Thermal correlation of the spin-½ transverse-field Ising ferromagnet on the chain of linked triangles at T = 4

The infinite chain of linked triangles has sites A, B and C in each cell (x). The bonds are A–B, A–C, A–C(−1), B–C and their translates, where a bare letter means cell 0. Each site has Pauli matrices X, Y, Z, and H is the sum of −XᵢXⱼ over bonds and −4 Zᵢ over sites. Bound ⟨X₁X₂⟩, where spin 1 is on A and spin 2 is on B, in any equilibrium state at temperature T = 4 that has all of H's symmetries.

Bounds are rounded outwards (lower ones down, upper ones up), unless marked "about". Gaps come from the printed numbers.

In equilibrium no local operator a can lower the free energy, which gives the energy–entropy balance ⟨a†[H,a]⟩/T ≥ ⟨a†a⟩ ln(⟨a†a⟩/⟨aa†⟩). The right side is convex, and so at least its tangent (1 + t)⟨a†a⟩ − c⟨aa†⟩ whenever c ≥ eᵗ.

Number the nearby sites 3 = C, 4 = C(−1). Then [H, X₁] = −8iY₁ and [H, Z₁] = 2iY₁X₂ + 2iY₁X₃ + 2iY₁X₄, and so on. Symmetry, with complex conjugation, reduces the averages needed below to m₁ = ⟨X₁X₂⟩, m₂ = ⟨Z₂⟩, m₃ = ⟨Z₁⟩, m₄ = ⟨Z₁Z₂⟩, m₅ = ⟨Y₁Y₂⟩, m₆ = ⟨X₁Z₂X₃⟩, m₇ = ⟨X₁X₃⟩, m₈ = ⟨X₁X₂Z₃⟩, m₉ = ⟨X₁X₄⟩, m₁₀ = ⟨X₁Z₂X₄⟩ and m₁₁ = ⟨X₂X₄⟩. Each inequality is scaled to whole numbers.

For a lower bound:
a = Z₂ has ⟨a†a⟩ = 1, ⟨aa†⟩ = 1 and ⟨a†[H,a]⟩ = 4m₁, and with t = 0, c = 1 gives m₁ ≥ 0.
So m₁ ≥ 0.

For an upper bound:
a = X₁ + X₁Z₂ + iY₁ + iY₁Z₂ has ⟨a†a⟩ = 4 + 4m₂ − 4m₃ − 4m₄, ⟨aa†⟩ = 4 + 4m₂ + 4m₃ + 4m₄ and ⟨a†[H,a]⟩ = −32 + 8m₁ − 32m₂ + 32m₃ + 32m₄ + 4m₅ + 4m₆ + 4m₇ − 4m₈ + 4m₉ + 4m₁₀, and with t = −1, c = 3/8 gives −13 + 4m₁ − 13m₂ + 19m₃ + 19m₄ + 2m₅ + 2m₆ + 2m₇ − 2m₈ + 2m₉ + 2m₁₀ ≥ 0.
a = Z₂ + iX₁Y₂ − iY₁X₂ − Z₁ has ⟨a†a⟩ = 4 + 4m₁ − 4m₄ + 4m₅, ⟨aa†⟩ = 4 − 4m₁ − 4m₄ − 4m₅ and ⟨a†[H,a]⟩ = 8 + 16m₁ − 8m₄ + 8m₅ + 8m₇ + 4m₉ + 4m₁₁, and with t = 3/2, c = 9/2 gives 10 − 24m₁ − 10m₄ − 26m₅ + 2m₇ + m₉ + m₁₁ ≥ 0.
a = X₁ − X₁Z₂ − iY₁ + iY₁Z₂ has ⟨a†a⟩ = 4 − 4m₂ + 4m₃ − 4m₄, ⟨aa†⟩ = 4 − 4m₂ − 4m₃ + 4m₄ and ⟨a†[H,a]⟩ = 32 + 8m₁ − 32m₂ + 32m₃ − 32m₄ + 4m₅ − 4m₆ + 4m₇ + 4m₈ + 4m₉ − 4m₁₀, and with t = 2, c = 15/2 gives 26 + 2m₁ − 26m₂ − 34m₃ + 34m₄ + m₅ − m₆ + m₇ + m₈ + m₉ − m₁₀ ≥ 0.
The positive operator (1 + Z₂)(1 − X₁X₃) gives 1 + m₂ − m₆ − m₇ ≥ 0.
Stationarity, ⟨[H, X₁Y₂]⟩ = 0, gives −4m₁ + m₂ + 4m₅ + m₆ = 0.
Added with weights 7, 27, 4, 25, 170, these make 308 − 1292m₁ − 3m₃ − m₄ − 4m₅ + 155m₆ + 47m₇ − 10m₈ + 45m₉ + 10m₁₀ + 27m₁₁ ≥ 0. As no m exceeds 1 in size, m₁ ≤ 305/646, about 0.472.

Imposing this for every a on k connected sites, at 12 equally spaced t up to ±2.2, with stationarity and positive density matrices on k + 1 sites, is a semidefinite program. Gaps are relative to a 14-site cluster's uncertified 0.17.
k | shapes of k sites | unknown averages | m₁ ≥ | m₁ ≤ | gap | time
1 | 2 | 11 | −0.008 | 0.848 | 504% | 0.2 s
2 | 3 | 36 | 0.127 | 0.250 | 72% | 0.5 s
3 | 3 | 177 | 0.161 | 0.196 | 21% | 5 s

At k = 3, the range is [−0.684, 0.767] without the balance inequalities, [0.146, 0.287] with only the negative t, [0.129, 0.212] with only the positive t, and [0.160, 0.206] with four t up to ±1.8. Leaving out stationarity gives [0.111, 0.255]. At other temperatures, with the t spaced to suit, it is [0.061, 0.067] at T = 16, [0.112, 0.128] at T = 8, [0.158, 0.201] at T = 2 and [0.147, 0.172] at T = 1.